Enclosing the natural occupation numbers of BS⁻

BS⁻ has a bond of 1.69 Å, with z pointing from B to S. Ĥ is the Coulomb Hamiltonian of 10 electrons (12 more are frozen) in 8 orbitals: 5σ² 6σ² 2π⁴ 7σ² of Hartree–Fock (RHF) in aug-cc-pVDZ, and the span of their 3 most occupied MP2 natural virtuals. Its rounded integrals define a finite-basis problem, not the continuum one. Energies are in mEh, with totals counted from E(RHF) = −422.223 Eh. The Fock levels are 5σ −727 (76% on S), 6σ −326 (67% on S), 2π −171 (83% on S), 7σ −114 (85% on B), 3π 412 (78% on B) and 8σ 680. Percentages are uncertified weights of orbitals on atoms and, below, of vectors in excitations i → a of the RHF determinant (only the largest are listed).

ψ is the lowest of 328 ¹A₁ states (in C₂v), and n₁ ≥ … ≥ n₈ are the eigenvalues of its spin-summed one-electron density matrix. Given sharp floors L under its energy and β under the next level, bound them from the energies E and occupations of trial states φ: the normalized Møller–Plesset wavefunctions through a given order. Bounds are rounded outwards. Widths are taken from the printed bounds; other table entries, intermediate steps and diagnostics use unrounded values.

As an exception, sums of occupations come from their rounded bounds. The margin (±) from Weyl's inequality is rounded up.

The second ¹A₁ level (94% 2π → 3π), rounded down, is β = 224. A verified Cholesky factorization of Ĥ − β plus a rank-one term proves that only ψ lies below it (this step needs the whole matrix, and is not timed below). A converged Temple bound gives L ≈ −63.5642. By Eckart, the angle between φ and ψ has sin²θ ≤ (E − L)/(β − L). Half of any orbital's occupation is a probability, sin²α, and no measurement separates two states by more than their angle, so α moves by at most θ. By min–max this holds for each n_k.

Order 2 lies 0.88595 above L, so θ ≤ arcsin √(0.88595/287.564) ≈ 0.05554. Its n₆ = 0.0353 has α = 0.1332, so ψ's lies between 2 sin²(0.1332 − θ) and 2 sin²(0.1332 + θ), in [0.012, 0.071]. Its n₅ = 1.9719 has α = 1.4520, so ψ's lies between 2 sin²(1.4520 − θ) and 2 sin²(1.4520 + θ), in [1.939, 1.992]. Weyl's inequality with the trace distance gives only n₆ = 0.0353 ± 0.112, which does not even prove it positive. The last column divides by the uncertified true n₆ = 0.0418.
φ | dimension | ms to find φ | E − L | θ ≤ | true θ (uncertified) | n₅ of φ | of ψ | n₆ of φ | of ψ | width/n₆
RHF | 1 | <0.1 | 63.6 | 0.490 | 0.24 | 2 | [1.557, 2] | 0 | [0, 0.443] | 11
order 1 | 44 | 0.4 | 6.06 | 0.146 | 0.077 | 1.9767 | [1.873, 2] | 0.0278 | [0, 0.136] | 3.3
order 2 | 251 | 0.7 | 0.886 | 0.0556 | 0.030 | 1.9719 | [1.939, 1.992] | 0.0353 | [0.012, 0.071] | 1.4
order 3 | 328 | 0.9 | 0.148 | 0.0228 | 0.013 | 1.9686 | [1.956, 1.979] | 0.0398 | [0.028, 0.054] | 0.62
order 4 | 328 | 1 | 0.0276 | 0.00980 | 0.0057 | 1.9682 | [1.9630, 1.9729] | 0.0408 | [0.035, 0.047] | 0.29
order 6 | 328 | 1 | 0.00116 | 0.00201 | 0.0012 | 1.9676 | [1.9666, 1.9687] | 0.0416 | [0.0404, 0.0428] | 0.057
order 8 | 328 | 2 | 5.65×10⁻⁵ | 0.000444 | 0.00027 | 1.9675 | [1.96732, 1.96777] | 0.0418 | [0.04151, 0.04203] | 0.012

With order 8's θ ≤ 0.000444:
occupation | φ's natural orbital | in φ | α | in ψ
n₁ | 97% 5σ | 1.99690 | 1.53142 | [1.99683, 1.99698]
n₂ | 91% 7σ | 1.98654 | 1.48865 | [1.98639, 1.98668]
n₃ | 89% 6σ | 1.97184 | 1.45186 | [1.97163, 1.97206]
n₄, n₅ | 100% 2π | 1.96755 | 1.44306 | [1.96732, 1.96777]
n₆, n₇ | 100% 3π | 0.04177 | 0.14502 | [0.04151, 0.04203]
n₈ | 100% 8σ | 0.02609 | 0.11447 | [0.02589, 0.02630]

The weak occupations, from n₆ on, add up to [0.1089, 0.1104], while 10 less the others gives [0.1087, 0.1106]. Between 0.02 and 1.98, a common rule for choosing active orbitals, lie n₃ to n₈, and provably no others. Lowering L by 0.1 would widen n₆ to [0.031, 0.054], by 1 to [0.014, 0.083] and by 10 to [0, 0.210].

Varying B–S, with new orbitals, order 8 gives:
B–S | E − L | β − L | θ ≤ | n₅ of φ | of ψ | n₆ of φ | of ψ
1.69 Å | 5.65×10⁻⁵ | 288 | 0.000444 | 1.9675 (2π) | [1.96732, 1.96777] | 0.0418 (3π) | [0.04151, 0.04203]
2.00 Å | 0.00207 | 240 | 0.00294 | 1.9605 (6σ) | [1.9588, 1.9622] | 0.0455 (3π) | [0.0438, 0.0474]
2.30 Å | 0.162 | 210 | 0.0278 | 1.9403 (7σ) | [1.919, 1.958] | 0.0631 (8σ) | [0.045, 0.084]
2.70 Å | 0.672 | 196 | 0.0587 | 1.8909 (7σ) | [1.831, 1.938] | 0.1145 (8σ) | [0.066, 0.175]